Density-matrix bounds for SeF₂ as the Se–F1 bond stretches, (4e, 4o)

The model geometry is C2v, with these bond lengths in Å: each Se–F 1.74. Angle: F1–Se–F2 98°. From there Se–F1 is set to r = 1.5, 1.74, 2.1, 2.5, 3 and 3.5 Å, the pieces moving rigidly. At each point H is the Coulomb Hamiltonian of 4 electrons in the 4 natural orbitals of a ¹A′ CASSCF/cc-pVDZ solution, with 24 inner orbitals (17 a′, 7 a″) kept full. This finite model is defined by its integrals in double precision, and its lower bounds say nothing about the continuum.

Orbitals at 1.74 Å (Cs labels; main atomic weights):
1 (a′): σ(Se–F); F 2p 67%, Se 4p 30%
2 (a′): σ(Se–F); F 2p 78%, Se 4p 19%
3 (a′): σ*(Se–F); Se 4p 51%, F 2p 24%, non-valence 12%
4 (a′): σ*(Se–F); Se 4p 58%, F 2p 18%, non-valence 20%

E(r) is H's lowest singlet eigenvalue, in millihartree (mEh) from −2598.629 hartree. The correlation energy will mean its depth below the restricted Hartree–Fock solution of H that is reached from Φ, the closed-shell determinant of these orbitals with most weight in that state. How do the lower bounds hold up along this path, and do MP2 or coupled cluster fall below them?

Energy bounds are rounded outwards (lower ones down, upper ones up), and MP2, CCSD and CCSD(T) energies towards E. The bounds' gaps, and the percentages that follow, come from the printed numbers, and are rounded up where marked ≤.

⟨H⟩ is linear in the one- and two-electron density matrices (the moments), so its minimum under conditions that every state obeys is a lower bound, here certified in interval arithmetic. The minimizing moments are called the optimum. With annihilators a, occupations n = a†a and their total N, ⟨B†B⟩ ≥ 0 for any linear combination B of monomials aa (D), a†a† (Q) or a†a (G). For aaa (T1) or a†aa (T2), the three-electron terms cancel in ⟨B†B + BB†⟩ ≥ 0. The moments are spin-invariant, and obey the sum rules ⟨X(N − 4)⟩ = ⟨XS_z⟩ = 0 for X = 1 or a†a.

Full CI gives the trial state Ψ (¹A′), which is numerically exact, so the gaps below are the lower bounds' own slack.
r | natural occupations | weight of Φ | correlation energy | E ≤
1.5 Å | 1.99 1.97 0.03 0.01 | 0.98 | 43.3 | 4.517
1.74 Å | 1.97 1.97 0.04 0.03 | 0.97 | 53.1 | −53.290
2.1 Å | 1.96 1.88 0.12 0.04 | 0.92 | 78.6 | −28.462
2.5 Å | 1.96 1.64 0.36 0.04 | 0.80 | 127 | 6.974
3 Å | 1.96 1.32 0.68 0.04 | 0.65 | 194 | 24.333
3.5 Å | 1.96 1.14 0.86 0.04 | 0.56 | 242 | 28.252

Lower bounds, with each gap as a share of the correlation energy:
r | DQ | DQG | DQG+T1 | DQG+T1+T2
1.5 Å | −4.53 (21%) | 4.448 (0.16%) | 4.515 (≤ 0.0047%) | 4.516 (≤ 0.0024%)
1.74 Å | −68.65 (29%) | −53.474 (0.35%) | −53.296 (0.011%) | −53.291 (≤ 0.0019%)
2.1 Å | −44.70 (21%) | −28.825 (0.46%) | −28.490 (0.036%) | −28.463 (≤ 0.0013%)
2.5 Å | −9.55 (13%) | 6.547 (0.34%) | 6.910 (0.050%) | 6.973 (≤ 0.00079%)
3 Å | 5.90 (9.5%) | 24.006 (0.17%) | 24.266 (0.035%) | 24.332 (≤ 0.00052%)
3.5 Å | 8.0 (8.4%) | 28.035 (0.090%) | 28.207 (0.019%) | 28.251 (≤ 0.00042%)
mean seconds | 0.01 | 0.02 | 0.02 | 0.07

Next is the DQG optimum, uncertified. An eigenvalue is the least value of a condition's mean square over B with coefficients of norm 1 (– if above −10⁻⁵).
r | DQG gap | largest difference from Ψ's occupations | T1 eigenvalue | T2 eigenvalue | gap closed by T1
1.5 Å | 0.069 | < 0.0001 | −0.00014 | −0.00023 | 97%
1.74 Å | 0.184 | 0.0006 | −0.00047 | −0.00079 | 97%
2.1 Å | 0.363 | 0.0004 | −0.0014 | −0.0024 | 92%
2.5 Å | 0.427 | 0.0006 | −0.0020 | −0.0034 | 85%
3 Å | 0.327 | 0.0021 | −0.0017 | −0.0031 | 80%
3.5 Å | 0.217 | 0.0026 | −0.0013 | −0.0043 | 79%

At 1.74 Å, Ψ has the leading weights |2200⟩ 0.967, |1111⟩ 0.016, |0220⟩ 0.0059 (digits are occupations of that point's natural orbitals, in order). The DQG optimum violates T2, for example on orbitals 1, 2 [σ(Se–F)] and 4 [σ*(Se–F)]. Take B₁ = a†₂↓a₄↓a₁↑ and B₂ = a†₁↓a₄↓a₂↑ (braces are anticommutators).
rounded mean of | Ψ | DQG
{B₁†, B₁} = n₁↑(1−n₂↓)n₄↓ + (1−n₁↑)n₂↓(1−n₄↓) = n₂↓ − n₁↑n₂↓ + n₁↑n₄↓ − n₂↓n₄↓ | 0.00958 | 0.01167
{B₂†, B₂} = (1−n₁↓)n₂↑n₄↓ + n₁↓(1−n₂↑)(1−n₄↓) | 0.00757 | 0.00732
{B₁†, B₂} = −[n₄↓ + (1−n₄↓)]a†₁↑a†₁↓a₂↓a₂↑ = −a†₁↑a†₁↓a₂↓a₂↑ | −0.00850 | −0.00950
In the last column the cross term's size exceeds the Cauchy–Schwarz limit √(0.01167×0.00732) = 0.00924. For B = 3B₁ + 4B₂, ⟨B†B + BB†⟩ = 9×0.01167 + 16×0.00732 − 24×0.00950 = −0.00585, against 0.00334 in Ψ. Alone, this 2×2 block gives E ≥ −53.389, closing 46% of the gap.

At 2.5 Å, where the DQG gap is largest in mEh, Ψ has the leading weights |2200⟩ 0.803, |2020⟩ 0.179, |0202⟩ 0.014. The DQG optimum violates T1, for example on orbitals 1 [σ(Se–F2)], 2 [σ(Se–F1)], 3 [σ*(Se–F1)] and 4 [σ*(Se–F2)]. Take B₁ = a₄↑a₂↓a₂↑ and B₂ = a₃↑a₂↑a₁↓.
rounded mean of | Ψ | DQG
{B₁†, B₁} = n₂↑n₂↓n₄↑ + (1−n₂↑)(1−n₂↓)(1−n₄↑) = 1 − n₂↑ − n₂↓ − n₄↑ + n₂↑n₂↓ + n₂↑n₄↑ + n₂↓n₄↑ | 0.1931 | 0.1965
{B₂†, B₂} = n₁↓n₂↑n₃↑ + (1−n₁↓)(1−n₂↑)(1−n₃↑) | 0.0002 | 0.0000
{B₁†, B₂} = −[n₂↑ + (1−n₂↑)]a†₂↓a†₄↑a₃↑a₁↓ = −a†₂↓a†₄↑a₃↑a₁↓ | 0.0052 | 0.0102
In the last column B₂ has a mean square of about zero, which by Cauchy–Schwarz leaves no room for such a cross term. For B = B₁ − 12B₂, ⟨B†B + BB†⟩ = 0.1965 + 144×0.0000 − 24×0.0102 = −0.0483, against 0.0971 in Ψ. Alone, this 2×2 block gives E ≥ 6.669, closing 29% of the gap.

At 3.5 Å, Ψ has the leading weights |2200⟩ 0.559, |2020⟩ 0.424, |0202⟩ 0.0099. The DQG optimum violates T1, for example on orbitals 1 [σ(Se–F2)], 2 [σ(Se–F1)], 3 [σ*(Se–F1)] and 4 [σ*(Se–F2)]. Take B₁ = a₄↓a₄↑a₂↑ and B₂ = a₄↑a₃↓a₁↑.
rounded mean of | Ψ | DQG
{B₁†, B₁} = n₂↑n₄↑n₄↓ + (1−n₂↑)(1−n₄↑)(1−n₄↓) = 1 − n₂↑ − n₄↑ − n₄↓ + n₂↑n₄↑ + n₂↑n₄↓ + n₄↑n₄↓ | 0.43355 | 0.44533
{B₂†, B₂} = n₁↑n₃↓n₄↑ + (1−n₁↑)(1−n₃↓)(1−n₄↑) | 0.00024 | 0.00000
{B₁†, B₂} = −[n₄↑ + (1−n₄↑)]a†₂↑a†₄↓a₃↓a₁↑ = −a†₂↑a†₄↓a₃↓a₁↑ | −0.00829 | −0.01162
In the last column B₂ has a mean square of about zero, which by Cauchy–Schwarz leaves no room for such a cross term. For B = B₁ + 24B₂, ⟨B†B + BB†⟩ = 0.44533 + 576×0.00000 − 48×0.01162 = −0.11243, against 0.17387 in Ψ. Alone, this 2×2 block, the better of two tried, gives E ≥ 28.052, closing 7.8% of the gap.

MP2, CCSD (iterated from the CISD amplitudes) and CCSD(T) are floating-point values for the same H, on the restricted Hartree–Fock solution that Φ relaxes to. A value below a lower bound is marked with the first rung that shows it. Unmarked values lie above E.
r | HOMO–LUMO gap (hartree) | MP2 | CCSD | CCSD(T)
1.5 Å | 1.21 | 17.9 | 4.526 | 4.518
1.74 Å | 1.11 | −35.4 | −53.281 | −53.293 < DQG+T1+T2
2.1 Å | 0.66 | 1.9 | −28.472 < DQG+T1+T2 | −28.493 < DQG+T1
2.5 Å | 0.41 | 60.8 | 6.907 < DQG+T1 | 6.889 < DQG+T1
3 Å | 0.27 | 99.2 | 24.239 < DQG+T1 | 24.210 < DQG+T1
3.5 Å | 0.20 | 95.0 | 28.167 < DQG+T1 | 28.114 < DQG+T1
CCSD(T) is below this H's exact energy at 1.74 Å, 2.1 Å, 2.5 Å, 3 Å and 3.5 Å, at 3.5 Å by at least 28.251 − 28.114 = 0.137 mEh (0.057% of the correlation energy). CCSD is below this H's exact energy at 2.1 Å, 2.5 Å, 3 Å and 3.5 Å, at 3 Å by at least 24.332 − 24.239 = 0.093 mEh (0.048% of the correlation energy).

One point's lower bound and another's upper bound enclose E(3.5 Å) − E(1.74 Å), which the trial energies put at 81.542.
conditions | at least | at most | width over that
DQG | 28.035 − (−53.290) = 81.325 | 28.252 − (−53.474) = 81.726 | 0.49%
DQG+T1 | 28.207 − (−53.290) = 81.497 | 28.252 − (−53.296) = 81.548 | 0.063%
DQG+T1+T2 | 28.251 − (−53.290) = 81.541 | 28.252 − (−53.291) = 81.543 | 0.0025%
DQ proves that 1.74 Å is the lowest of these points in this orbital space.